H₄³⁺ as an even chain, lowest π state: a lower bound from the local energy of a combination of Slater functions

An electron moves around these fixed nuclei, with positions (x, y, z) in bohr:
  1: charge 1 at (0, 0, −4.8)
  2: charge 1 at (0, 0, −1.6)
  3: charge 1 at (0, 0, 1.6)
  4: charge 1 at (0, 0, 4.8)
E is the lowest level that is odd in x. In atomic units, without the constant repulsion between the nuclei, H = −∇²/2 + V, where V is the sum over the nuclei of −(charge)/(distance from the nucleus). The lowest such state is χ = x times a positive function, as it has no nodes beyond those that its symmetry forces. Since ∇²χ = 0, ∇²(χf) = χΔf, where Δf = ∇²f + 2∇χ·∇f/χ.
A variational calculation with many Gaussians gives E ≈ −0.7705 (computed). The task is to prove a lower bound without a basis set.

Terms that are alike share a coefficient, and are written as sums:
  Σ is over all the nuclei
  Σ_A is over nuclei 1 and 4
  Σ_B is over nuclei 2 and 3
  Σ_K is over the pairs (1, 2) and (4, 3), 3.2 apart
  Σ_L is over the pair (2, 3), 3.2 apart
Inside a sum, a is the electron's distance from the first nucleus and b from the second. So |∇a| = 1 and Δa = 4/a, and c = ∇a·∇b is the cosine of the angle between the directions to the two nuclei. Also r² = x² + y² + z².

For a positive function P, which may have cusps but no kink across a surface, the local energy of φ = χP is
  W = Hφ/φ = V − ΔP/(2P).
For any state ψ of this symmetry, integration by parts gives ⟨ψ|H − W|ψ⟩ = ∫|∇ψ − ψ∇φ/φ|²/2 ≥ 0, so E ≥ inf W (Barta's inequality). If P is a linear combination of fixed functions, W ≥ a given bound is one linear constraint on the coefficients for each point, so the best bound comes from linear programs, and needs no integrals. Only a few constraints are active. Adding a multiple of f to P changes W at the rate ((V − W)f − Δf/2)/P. The sum of these rates, weighted by the active constraints' Lagrange multipliers, is the rate at which the best bound starts to change, so it gives the coefficient's sign. The exception is an f that outgrows P far away, as a negative coefficient would then make P negative. Limits are for ε → 0⁺. Where W diverges, the constraint is that its leading coefficient is not negative, and the rates are those of that coefficient. The rates use the printed coefficients. Multipliers and optimized values are only computed. The multipliers add up to 1, apart from those where W diverges, and negligible ones are left out. “Proved” means that P > 0 and W ≥ the bound were verified for all configurations by interval arithmetic on boxes, with 1/r as a coordinate far away, and with each pole bounded through its coefficient. Proved bounds are rounded down, and the gaps and their percentages come from the bounds and E as printed.

Far away, W tends to −k²/2 if P falls off as exp(−kr), so the bound can only approach E if k ≤ √(−2E) ≈ 1.24. Start with equal orbitals on all the nuclei, P = Σ(exp(−1.1a)). At a nucleus, W has a pole with coefficient 2.2/P minus the charge. For one nucleus of each kind:
  nucleus 1: P ≈ 1.031, coefficient 1.134
  nucleus 2: P ≈ 1.060, coefficient 1.075
No pole is negative, and E ≥ −0.936 is proved, which leaves a gap of 0.17 to the computed E. W is lowest at (1.6, 0, 0), 2.3 from nuclei 2 and 3, which is constraint (1).

Each new term comes from a scan of simple ones, with exponents and constants sized from the variational calculation. Every candidate in turn is added, with all the coefficients roughly optimized, and is set aside if that fails or makes them very large. One of the rest is picked by how close its bound comes to the computed E, with a penalty for a long formula. The other candidates shown are sampled afterwards, favouring those that gain, but leaving out any that beat it or nearly tie. Pairs of the candidates shown are tried too, though some may be skipped. A pair is kept only if it looks clearly better than those tried that include the term picked and have no tiny coefficient. The search also tries dropping a term that it added earlier. These tries are reported only when they are adopted.

Round 1. About 70 candidates are tried for a term βf, including these:
  f = Σ_K(exp(−1.1a − 0.55b)), Δf = Σ_K((−4.4/a − 2.2/b + 0.3025(5 + 4c)) exp(−1.1a − 0.55b)).
  f = Σ_K((a − b) exp(−1.1a)), Δf = Σ_K((4/a − 4.4(a − b)/a − 4/b + 2.2(c − 1) + 1.21(a − b)) exp(−1.1a)).
  f = exp(−1.1√(5 + r²)), Δf = (1.21r²/(5 + r²) + 1.1r²/((5 + r²)√(5 + r²)) − 5.5/√(5 + r²)) exp(−1.1√(5 + r²)).
  f = Σ_K(exp(−0.55a − 1.1b)), Δf = Σ_K((−2.2/a − 4.4/b + 0.3025(5 + 4c)) exp(−0.55a − 1.1b)).
  f = Σ_K(exp(−a − b)), Δf = Σ_K((−4/a − 4/b + 2 + 2c) exp(−a − b)).
  f = Σ_K((a + b)² exp(−0.55a − 0.55b)), Δf = Σ_K((8(a + b)/a − 2.2(a + b)²/a + 8(a + b)/b − 2.2(a + b)²/b + 4(1 + c) − 4.4(1 + c)(a + b) + 0.605(1 + c)(a + b)²) exp(−0.55a − 0.55b)). It outgrows P far away, so β ≥ 0.
  f = Σ_K(ab exp(−a − b)), Δf = Σ_K((4a/b + 4b/a − 6a − 6b + 2c + 2ab − 2ac − 2bc + 2abc) exp(−a − b)).
With all the coefficients optimized again:
  f | rate at (1) | best β | bound
  Σ_K(exp(−1.1a − 0.55b)) | −0.0091 | −0.41 | −0.932
  Σ_K((a − b) exp(−1.1a)) | −0.037 | −0.097 | −0.932
  exp(−1.1√(5 + r²)) | 0.11 | 0.92 | −0.868
  Σ_K(exp(−0.55a − 1.1b)) | −0.027 | −0.36 | −0.926
  Σ_K(exp(−a − b)) | −0.0073 | −0.48 | −0.932
  Σ_K((a + b)² exp(−0.55a − 0.55b)) | −0.70 | no gain (meaning under about 1% of what is left to gain)
  Σ_K(ab exp(−a − b)) | −0.026 | −0.37 | −0.926
Keep exp(−1.1√(5 + r²)), so that P = Σ(exp(−1.1a)) + β exp(−1.1√(5 + r²)).
With β = 0.9, E ≥ −0.869 is proved, which leaves a gap of 0.099.
At the optimum, the active constraints are:
  (1) (2.3, 0, 2.9), 2.6 from nucleus 3: multiplier 0.89
  (2) (2.8, 0, 0), 3.2 from nuclei 2 and 3: multiplier 0.11

Round 2. About 70 candidates are tried for a term γf, including these:
  f = Σ_K(ab exp(−a − b)).
  f = Σ_K((a + b) exp(−0.55a − 0.55b)), Δf = Σ_K((4/a − 2.2(a + b)/a + 4/b − 2.2(a + b)/b − 2.2(1 + c) + 0.605(1 + c)(a + b)) exp(−0.55a − 0.55b)). It outgrows P far away, so γ ≥ 0.
  f = Σ_K(exp(−0.55a − 0.55b)/(a + b)), Δf = Σ_K((−2.2/(a(a + b)) − 2.2/(b(a + b)) + 0.605(1 + c)/(a + b) − 4/(a(a + b)²) − 4/(b(a + b)²) + 2.2(1 + c)/(a + b)² + 4(1 + c)/(a + b)³) exp(−0.55a − 0.55b)).
  f = Σ_K(exp(−0.55a − 0.55b)), Δf = Σ_K((−2.2/a − 2.2/b + 0.605(1 + c)) exp(−0.55a − 0.55b)).
  f = Σ_K(exp(−1.5a − 1.5b)), Δf = Σ_K((−6/a − 6/b + 4.5 + 4.5c) exp(−1.5a − 1.5b)).
With all the coefficients optimized again:
  f | rates at (1), (2) | weighted sum | best γ | bound
  Σ_K(ab exp(−a − b)) | 0.085, −0.027 | 0.073 | 1.1 | −0.855
  Σ_K((a + b) exp(−0.55a − 0.55b)) | 0.51, −0.026 | 0.45 | 0.030 | −0.860
  Σ_K(exp(−0.55a − 0.55b)/(a + b)) | 0.0081, −0.0070 | 0.0064 | 0.47 | −0.866
  Σ_K(exp(−0.55a − 0.55b)) | 0.087, −0.027 | 0.074 | 3.7 | −0.821
  Σ_K(exp(−1.5a − 1.5b)) | −0.0023, −0.00014 | −0.0021 | no gain
Keep Σ_K(exp(−0.55a − 0.55b)), so that P = Σ(exp(−1.1a)) + β exp(−1.1√(5 + r²)) + γ Σ_K(exp(−0.55a − 0.55b)).
With γ = 4 and β = 9, E ≥ −0.822 is proved, which leaves a gap of 0.052.
At the optimum, the active constraints are:
  (1) (2.9, 0, 2), 2.9 from nucleus 3: multiplier 0.95
  (2) (0, 0, 0.8), 0.80 from nucleus 3: multiplier 0.05

Round 3. About 70 candidates are tried for a term δf, including these:
  f = z² exp(−1.1√(5 + r²))/(5 + r²), Δf = (2/(5 + r²) − 9.9z²/((5 + r²)√(5 + r²)) − 18z²/(5 + r²)² + 1.21r²z²/(5 + r²)² + 5.5r²z²/((5 + r²)²√(5 + r²)) + 8r²z²/(5 + r²)³) exp(−1.1√(5 + r²)).
  f = Σ_K(exp(−0.88a − 0.22b)), Δf = Σ_K((−3.52/a − 0.88/b + 0.0484(17 + 8c)) exp(−0.88a − 0.22b)).
  f = Σ_A(a exp(−1.1a)), Δf = Σ_A((4/a − 6.6 + 1.21a) exp(−1.1a)). It outgrows P far away, so δ ≥ 0.
  f = Σ_B(a exp(−1.1a)), Δf = Σ_B((4/a − 6.6 + 1.21a) exp(−1.1a)). It outgrows P far away, so δ ≥ 0.
  f = Σ_K((a² − b²) exp(−2a)), Δf = Σ_K((−16a + 8b²/a + 4a² − 4b² + 8bc) exp(−2a)).
With all the coefficients optimized again:
  f | rates at (1), (2) | weighted sum | best δ | bound
  z² exp(−1.1√(5 + r²))/(5 + r²) | 0.0026, 0.0031 | 0.0026 | 7.8 | −0.808
  Σ_K(exp(−0.88a − 0.22b)) | −0.0049, −0.019 | −0.0056 | −2.7 | −0.807
  Σ_A(a exp(−1.1a)) | −0.0088, −0.050 | −0.011 | no gain
  Σ_B(a exp(−1.1a)) | 0.069, −0.29 | 0.051 | 0.31 | −0.802
  Σ_K((a² − b²) exp(−2a)) | 0.00023, −0.0055 | −0.000057 | no gain
Keep Σ_B(a exp(−1.1a)), so that P = Σ(exp(−1.1a)) + β exp(−1.1√(5 + r²)) + γ Σ_K(exp(−0.55a − 0.55b)) + δ Σ_B(a exp(−1.1a)).
With δ = 0.3, γ = 1.2 and β = 4, E ≥ −0.803 is proved, which leaves a gap of 0.033.
At the optimum, the active constraints are:
  (1) (2.7, 0, 2.6), 2.9 from nucleus 3: multiplier 0.74
  (2) (0, 0, 0.55), 1.1 from nucleus 3: multiplier 0.26

Round 4. So far k = 1.1. Try other values in P = Σ(exp(−ka)) + β exp(−k√(5 + r²)) + γ Σ_K(exp(−0.5ka − 0.5kb)) + δ Σ_B(a exp(−ka)), optimizing the coefficients for each:
  k = 0.89: −0.890
  k = 0.99: −0.818
  k = 1: −0.815
  k = 1.1: −0.802
  k = 1.2: −0.826
So k stays at 1.1.

Round 5. About 60 candidates are tried for a term ηf, including these:
  f = Σ_A(exp(−1.1a)/(10 + a)), Δf = Σ_A((−4.4/(a(10 + a)) + 1.21/(10 + a) − 4/(a(10 + a)²) + 2.2/(10 + a)² + 2/(10 + a)³) exp(−1.1a)).
  f = Σ_L((a + b)² exp(−0.55a − 0.55b)), Δf = Σ_L((8(a + b)/a − 2.2(a + b)²/a + 8(a + b)/b − 2.2(a + b)²/b + 4(1 + c) − 4.4(1 + c)(a + b) + 0.605(1 + c)(a + b)²) exp(−0.55a − 0.55b)). It outgrows P far away, so η ≥ 0.
  f = z² exp(−2√(5 + r²)), Δf = (2 + 4r²z²/(5 + r²) + 2r²z²/((5 + r²)√(5 + r²)) − 18z²/√(5 + r²)) exp(−2√(5 + r²)).
  f = exp(−2√(5 + r²)), Δf = (4r²/(5 + r²) + 2r²/((5 + r²)√(5 + r²)) − 10/√(5 + r²)) exp(−2√(5 + r²)).
  f = Σ_B(exp(−1.1a)/(3 + a)), Δf = Σ_B((−4.4/(a(3 + a)) + 1.21/(3 + a) − 4/(a(3 + a)²) + 2.2/(3 + a)² + 2/(3 + a)³) exp(−1.1a)).
With all the coefficients optimized again:
  f | rates at (1), (2) | weighted sum | best η | bound
  Σ_A(exp(−1.1a)/(10 + a)) | −0.0016, −0.0010 | −0.0014 | −8.2 | −0.789
  Σ_L((a + b)² exp(−0.55a − 0.55b)) | 0.29, −2.2 | −0.36 | no gain
  z² exp(−2√(5 + r²)) | 0.000669, −0.00177 | 0.000035 | no gain
  exp(−2√(5 + r²)) | −0.00059, 0.010 | 0.0022 | 3.5 | −0.798
  Σ_B(exp(−1.1a)/(3 + a)) | −0.0051, 0.034 | 0.0051 | 54 | −0.787
Keep Σ_B(exp(−1.1a)/(3 + a)), so that P = Σ(exp(−1.1a)) + β exp(−1.1√(5 + r²)) + γ Σ_K(exp(−0.55a − 0.55b)) + δ Σ_B(a exp(−1.1a)) + η Σ_B(exp(−1.1a)/(3 + a)).
With η = 50, δ = 6.9, γ = 20 and β = 74.3, E ≥ −0.7872 is proved, which leaves a gap of 0.017.

In all, P = Σ(exp(−1.1a)) + 74.3 exp(−1.1√(5 + r²)) + 20 Σ_K(exp(−0.55a − 0.55b)) + 6.9 Σ_B(a exp(−1.1a)) + 50 Σ_B(exp(−1.1a)/(3 + a))
gives E ≥ −0.7872. The gap is 2.2% of the binding energy, −E.